A sum of squares for a Heisenberg magnet on a graph of eight sites and twelve bonds

Site i has spin sᵢ and spin vector Sᵢ (ħ = 1). Enclose the lowest eigenvalue E₀ of
  (a) H = −S₁·S₂ + 3S₁·S₃ − S₂·S₄ − S₂·S₅ − S₃·S₆ − S₃·S₇ − S₃·S₈ + 3S₄·S₈ + 3S₅·S₇ − S₆·S₇ − S₆·S₈ − S₇·S₈, with all spins 1/2
  (b) H = S₁·S₂ + 2S₁·S₃ + S₂·S₄ + S₂·S₅ + S₃·S₆ + S₃·S₇ + S₃·S₈ + 2S₄·S₈ + 2S₅·S₇ + S₆·S₇ + S₆·S₈ + S₇·S₈, with all spins 1/2

Bounds are rounded outwards (lower ones down, upper ones up). Percentages come from the rounded numbers as printed.

(a) The aim is to write the energy as a constant plus squares A†A, whose means cannot be negative. Write [i j] for 4Sᵢ·Sⱼ. For spins ½, [i j]² = 3 − 2[i j] and [i j][j k] + [j k][i j] = 2[i k]. H is unchanged by the site permutations (1 4 5)(3 8 7) and (1 4)(3 8). Average the ground state over the group that these generate, and write ≃ between operators that then have equal means. Let K = 4H ≃ −3[1 2] + 9[1 3] − 3[3 6] − 3[3 7], and take
  A₁ = 13 + [3 5] + [5 6] + 4[5 7]
    A₁² = 223 + 24[3 5] + 24[5 6] + 72[5 7] + 2[3 6] + 8[3 7] + 8[6 7] ≃ 223 + 24[1 7] + 24[1 6] + 72[1 3] + 10[3 6] + 8[3 7]
  A₂ = 7 + 2[1 3] − [3 6] − [3 8]
    A₂² = 67 + 20[1 3] − 16[3 6] − 16[3 8] − 4[1 6] − 4[1 8] + 2[6 8] ≃ 67 + 20[1 3] − 14[3 6] − 16[3 7] − 4[1 6] − 4[1 7]
  A₃ = 13 − 3[1 2] + 4[1 3] + [2 3]
    A₃² = 247 − 88[1 2] + 66[1 3]
Let W = A₁² + 6A₂² + A₃², and compare it with the energy term by term:
operator | coefficient in W | in 30K
[1 2] | −88 | −90
[1 3] | 72 + 6·20 + 66 = 258 | 270
[3 6] | 10 + 6·(−14) = −74 | −90
[3 7] | 8 + 6·(−16) = −88 | −90
[1 7] | 24 + 6·(−4) = 0 | 0
[1 6] | 24 + 6·(−4) = 0 | 0
1 | 223 + 6·67 + 247 = 872 | 0
So 30K ≃ W − 872 − 2[1 2] + 12[1 3] − 16[3 6] − 2[3 7]. As ⟨W⟩ ≥ 0 and each bracket is −3 or 1, 4E₀ ≥ (−872 − 2 − 36 − 16 − 2)/30 = −464/15 ≥ −30.9334.

For an upper bound, take 3a + b + c + d, where a = (1,3)(2,6)(4,8)(5,7), b = (1,3)(2,7)(4,8)(5,6), c = (1,3)(2,8)(4,6)(5,7), d = (1,6)(2,3)(4,8)(5,7) are products of singlets (↑↓ − ↓↑)/√2. Between two of them, Sᵢ·Sⱼ is −3/4 or 3/4 times the overlap if their bonds link i to j in an odd or even number of steps, and otherwise 0. So
  ⟨a|H|a⟩ = (3/4)(−3 − 3 − 3) = −27/4
  ⟨a|b⟩ = 1/2, ⟨a|H|b⟩ = (3/8)(−3 − 1 − 3 − 3 − 1) = −33/8
  ⟨a|c⟩ = 1/2, ⟨a|H|c⟩ = (3/8)(−3 − 1 − 3 − 3 − 1) = −33/8
  ⟨a|d⟩ = 1/2, ⟨a|H|d⟩ = (3/8)(−1 − 3 − 1 − 3 − 3) = −33/8
  ⟨b|H|b⟩ = (3/4)(−3 − 3) = −9/2
  ⟨b|c⟩ = 1/4, ⟨b|H|c⟩ = (3/16)(−3 − 1 − 1 − 3 − 3 − 1 − 1 − 1) = −21/8
  ⟨b|d⟩ = 1/4, ⟨b|H|d⟩ = (3/16)(−1 − 3 − 1 − 1 − 1 − 3 − 3 − 1) = −21/8
  ⟨c|H|c⟩ = (3/4)(−3 − 3) = −9/2
  ⟨c|d⟩ = 1/4, ⟨c|H|d⟩ = (3/16)(−1 − 3 − 1 − 1 − 1 − 3 − 3 − 1) = −21/8
  ⟨d|H|d⟩ = (3/4)(−3 − 3) = −9/2
and ⟨H⟩ = [9·(−27/4) + 6·(−33/8) + 6·(−33/8) + 6·(−33/8) − 9/2 + 2·(−21/8) + 2·(−21/8) − 9/2 + 2·(−21/8) − 9/2]/[9 + 6·(1/2) + 6·(1/2) + 6·(1/2) + 1 + 2·(1/4) + 2·(1/4) + 1 + 2·(1/4) + 1] = −73/10 = −7.3.

Hence −7.7334 ≤ E₀ ≤ −7.3, a gap of 5.9% of the trial energy's depth below the spectrum's mean (at 0). Numerically (uncertified) E₀ ≈ −7.4844, so the lower bound has 57% of the slack.

(b) Average as before. Let K = 4H ≃ 3[1 2] + 6[1 3] + 3[3 6] + 3[3 7], and take
  A₁ = 5[2 8] + [5 7] + 7[5 8] + 4[7 8]
    A₁² = 273 − 50[2 8] + 10[2 8][5 7] + 70[2 5] + 40[2 7] + 54[5 7] − 18[7 8] − 90[5 8] ≃ 273 − 10[2 3] + 10[1 3][2 7] + 70[1 2] + 54[1 3] − 18[3 7] − 90[1 7]
  A₂ = 10 + 3[1 3] + 2[3 6] + [3 7] + [3 8]
    A₂² = 145 + 42[1 3] + 32[3 6] + 18[3 7] + 18[3 8] + 12[1 6] + 6[1 7] + 6[1 8] + 4[6 7] + 4[6 8] + 2[7 8] ≃ 145 + 42[1 3] + 40[3 6] + 38[3 7] + 12[1 6] + 12[1 7]
  A₃ = 7 − [2 3] + 2[2 4] + 2[2 8] + 2[4 8]
    A₃² = 88 − 16[2 3] + 28[2 4] + 28[2 8] + 28[4 8] − 4[3 4] − 4[3 8] − 4[2 3][4 8] ≃ 88 + 12[2 3] + 28[1 2] + 28[1 3] − 4[1 7] − 4[3 7] − 4[1 3][2 7]
  A₄ = 3[2 3] + 2[2 5] + 4[2 7] + 4[2 8] + 2[5 7]
    A₄² = 147 − 18[2 3] + 12[3 5] + 24[3 7] + 24[3 8] + 12[2 3][5 7] + 8[2 5] + 8[5 7] + 16[5 8] − 24[2 7] + 32[7 8] − 32[2 8] + 16[2 8][5 7] ≃ 147 − 74[2 3] + 28[1 7] + 80[3 7] + 28[1 3][2 7] + 8[1 2] + 8[1 3]
Let W = A₁² + 9A₂² + 10A₃² + A₄²:
operator | in W | in 120K
[1 2] | 70 + 10·28 + 8 = 358 | 360
[1 3] | 54 + 9·42 + 10·28 + 8 = 720 | 720
[3 6] | 9·40 = 360 | 360
[3 7] | −18 + 9·38 + 10·(−4) + 80 = 364 | 360
[2 3] | −10 + 10·12 − 74 = 36 | 0
[1 3][2 7] | 10 + 10·(−4) + 28 = −2 | 0
[1 7] | −90 + 9·12 + 10·(−4) + 28 = 6 | 0
[1 6] | 9·12 = 108 | 0
1 | 273 + 9·145 + 10·88 + 147 = 2605 | 0
So 120K ≃ W − 2605 + 2[1 2] − 4[3 7] − 36[2 3] + 2[1 3][2 7] − 6[1 7] − 108[1 6]. Thus 4E₀ ≥ (−2605 − 6 − 4 − 36 − 6 − 6 − 108)/120 = −2771/120 ≥ −23.0917.

For an upper bound, take a + b + c + d, where a = (1,2)(3,6)(4,8)(5,7), b = (1,3)(2,6)(4,8)(5,7), c = (1,3)(2,4)(5,7)(6,8), d = (1,3)(2,5)(4,8)(6,7). So
  ⟨a|H|a⟩ = (3/4)(−1 − 1 − 2 − 2) = −9/2
  ⟨a|b⟩ = 1/2, ⟨a|H|b⟩ = (3/8)(−1 − 2 − 1 − 2 − 2) = −3
  ⟨a|c⟩ = 1/4, ⟨a|H|c⟩ = (3/16)(−1 − 2 − 1 − 1 + 1 − 2 − 2 − 1) = −27/16
  ⟨a|d⟩ = 1/4, ⟨a|H|d⟩ = (3/16)(−1 − 2 − 1 − 1 + 1 − 2 − 2 − 1) = −27/16
  ⟨b|H|b⟩ = (3/4)(−2 − 2 − 2) = −9/2
  ⟨b|c⟩ = 1/2, ⟨b|H|c⟩ = (3/8)(−2 − 1 − 2 − 2 − 1) = −3
  ⟨b|d⟩ = 1/2, ⟨b|H|d⟩ = (3/8)(−2 − 1 − 2 − 2 − 1) = −3
  ⟨c|H|c⟩ = (3/4)(−2 − 1 − 2 − 1) = −9/2
  ⟨c|d⟩ = 1/4, ⟨c|H|d⟩ = (3/16)(−2 − 1 − 1 − 2 − 2 − 1 − 1 + 1) = −27/16
  ⟨d|H|d⟩ = (3/4)(−2 − 1 − 2 − 1) = −9/2
and ⟨H⟩ = [−9/2 + 2·(−3) + 2·(−27/16) + 2·(−27/16) − 9/2 + 2·(−3) + 2·(−3) − 9/2 + 2·(−27/16) − 9/2]/[1 + 2·(1/2) + 2·(1/4) + 2·(1/4) + 1 + 2·(1/2) + 2·(1/2) + 1 + 2·(1/4) + 1] = −369/68 ≤ −5.4264.

Hence −5.7730 ≤ E₀ ≤ −5.4264, a gap of 6.4% of the trial energy's depth below the spectrum's mean (at 0). Numerically E₀ ≈ −5.4493, so the lower bound has 93% of the slack.